Barta bounds for the 1sσ level of NB¹¹⁺ at R = 0.5

An electron in ℝ³ has H = −½Δ − 7/r_A − 5/r_B in atomic units, with A and B fixed 0.5 apart. With ξ = (r_A+r_B)/0.5 and η = (r_B−r_A)/0.5, 1sσ is f(ξ)g(η), where f has no node and g has no node. We enclose its energy E without any integral.

Bounds are rounded outwards (lower ones down, upper ones up). Gaps come from the printed bounds.

The atomic ψ = exp(−7r_A) has Hψ/ψ = −49/2 − 5/r_B, which has no floor. With both cusps, exp(−7r_A − 5r_B) has Hψ/ψ = −37 − 35cos θ, where AB subtends θ at the electron, so −72 ≤ E ≤ −2.

For E = −8p², 2r_Ar_B(H−E) acts on fg as the sum of
X = −(ξ²−1)∂² − 2ξ∂ + p²(ξ²−1) − 6ξ and Y = −(1−η²)∂² + 2η∂ + p²(1−η²) − η.
X's lowest eigenvalue α and Y's lowest β grow with p and cancel at 1sσ, so α + β ≥ 0 at some p proves E ≥ −8p². By Barta's inequality they lie within the ranges of Xf/f and Yg/g for positive trial functions.

From below, take p = 2.11, t = (ξ−1)/(ξ+1) in [0,1), and f = (ξ+1)^(0.43) e^(−2.11ξ)h(t). Then Xf/f has the term (4.22×1.43 − 6)ξ ≥ 0.0346, and the rest is −2.2446 − 0.1849t − [t(1−t)²h″ + (1 − 9.58t + 0.14t²)h′]/h. Put h = exp(∫v dt) with v = 0.02. That makes the rest
−2.2646 + 0.0063t − 0.002t² − 0.0004t³,
which runs from −2.2646 at t = 0 to −2.2607 at 1. Adding the ξ term's 0.0346, α ≥ −2.230.
Put g = exp(∫v dη) with v = 0.9 + 1.21η − 0.49η². Then Yg/g = 4.4521 − η − 4.4521η² − (1−η²)(2.02 + 1.198η + 0.5821η² − 1.1858η³ + 0.2401η⁴) + 2η(0.9 + 1.21η − 0.49η²)
= 2.4321 − 0.398η − 0.5942η² + 1.4038η³ + 0.342η⁴ − 1.1858η⁵ + 0.2401η⁶,
whose turning and end values are 2.6000 at η = −1, 2.2362 at −0.76, 2.4777 at −0.21, 2.2451 at 0.56, 2.2696 at 0.86 and 2.2400 at 1. So β ≥ 2.236, α + β ≥ 0.006, and E ≥ −8(2.11)² ≥ −35.62. Here and below, coefficients are shown rounded, but each step and value uses the exact ones.

From above, take p = 2.08, and f = (ξ+1)^(0.44) e^(−2.08ξ)h(t). Then Xf/f has the term (4.16×1.44 − 6)ξ ≤ −0.0096, and the rest is −2.2704 − 0.1936t − [t(1−t)²h″ + (1 − 9.44t + 0.12t²)h′]/h. Put h = exp(∫v dt) with v = 0.02. That makes the rest
−2.2904 − 0.0052t − 0.0016t² − 0.0004t³,
which runs from −2.2904 at t = 0 to −2.2976 at 1. Adding the ξ term's −0.0096, α ≤ −2.300.
Put g = exp(∫v dη) with v = 0.99 + 1.12η − 0.5η². Then Yg/g = 4.3264 − η − 4.3264η² − (1−η²)(2.1001 + 1.2176η + 0.2644η² − 1.12η³ + 0.25η⁴) + 2η(0.99 + 1.12η − 0.5η²)
= 2.2263 − 0.2376η − 0.2507η² + 1.3376η³ + 0.0144η⁴ − 1.12η⁵ + 0.25η⁶,
whose turning and end values are 2.2600 at η = −1, 2.0091 at −0.79, 2.2535 at −0.19, 2.1646 at 0.35, 2.2695 at 0.85 and 2.2200 at 1. So β ≤ 2.270, α + β ≤ −0.03, and E ≤ −8(2.08)² ≤ −34.61.

At p = 2.11, α's floor −2.230 becomes −2.40 without the coefficient 0.02. At p = 2.11, β's floor 2.236 becomes 0.44 without the coefficient 0.9, −0.18 without the coefficient 1.21 and 1.62 without the coefficient −0.49. Without (ξ+1)^(0.43), Xf/f would fall like −1.78ξ and give no bound.

Tuning p and the polynomials in the two exponents, of the listed degrees in t and η, gives these bounds on E. It starts from a fit to the finite-difference results below. The slack is how far the floors lie under α and β at the true p.
degrees | lower | upper | gap/(−E) | slack under α, β | time
0, 0 | −95.1 | −24.7 | 200% | 0.2, 3 | 3 ms
0, 1 | −72.1 | −33.5 | 110% | 0.2, 2 | 30 ms
1, 2 | −37.6 | −34.4 | 9.1% | 0.0002, 0.3 | 70 ms
1, 3 | −35.46 | −34.88 | 1.6% | 0.0002, 0.04 | 60 ms
2, 4 | −35.44 | −35.02 | 1.2% | 4×10⁻⁶, 0.04 | 70 ms
3, 6 | −35.185 | −35.156 | 0.082% | <10⁻⁶, 0.002 | 80 ms
4, 8 | −35.1712 | −35.1663 | 0.014% | <10⁻⁶, 0.0003 | 80 ms

Finite differences, uncertified, give E ≈ −35.1689 and α = −β ≈ −2.257. At degree 3, the best Yg/g touches its floor at −0.75 (weight 0.11), 0.56 (weight 0.59) and 1.00 (weight 0.30), the weights being the Lagrange multipliers of the search for the highest floor. As a distribution these have ⟨η⟩ = 0.55 and ⟨η²⟩ = 0.55, against the true 0.58 and 0.54.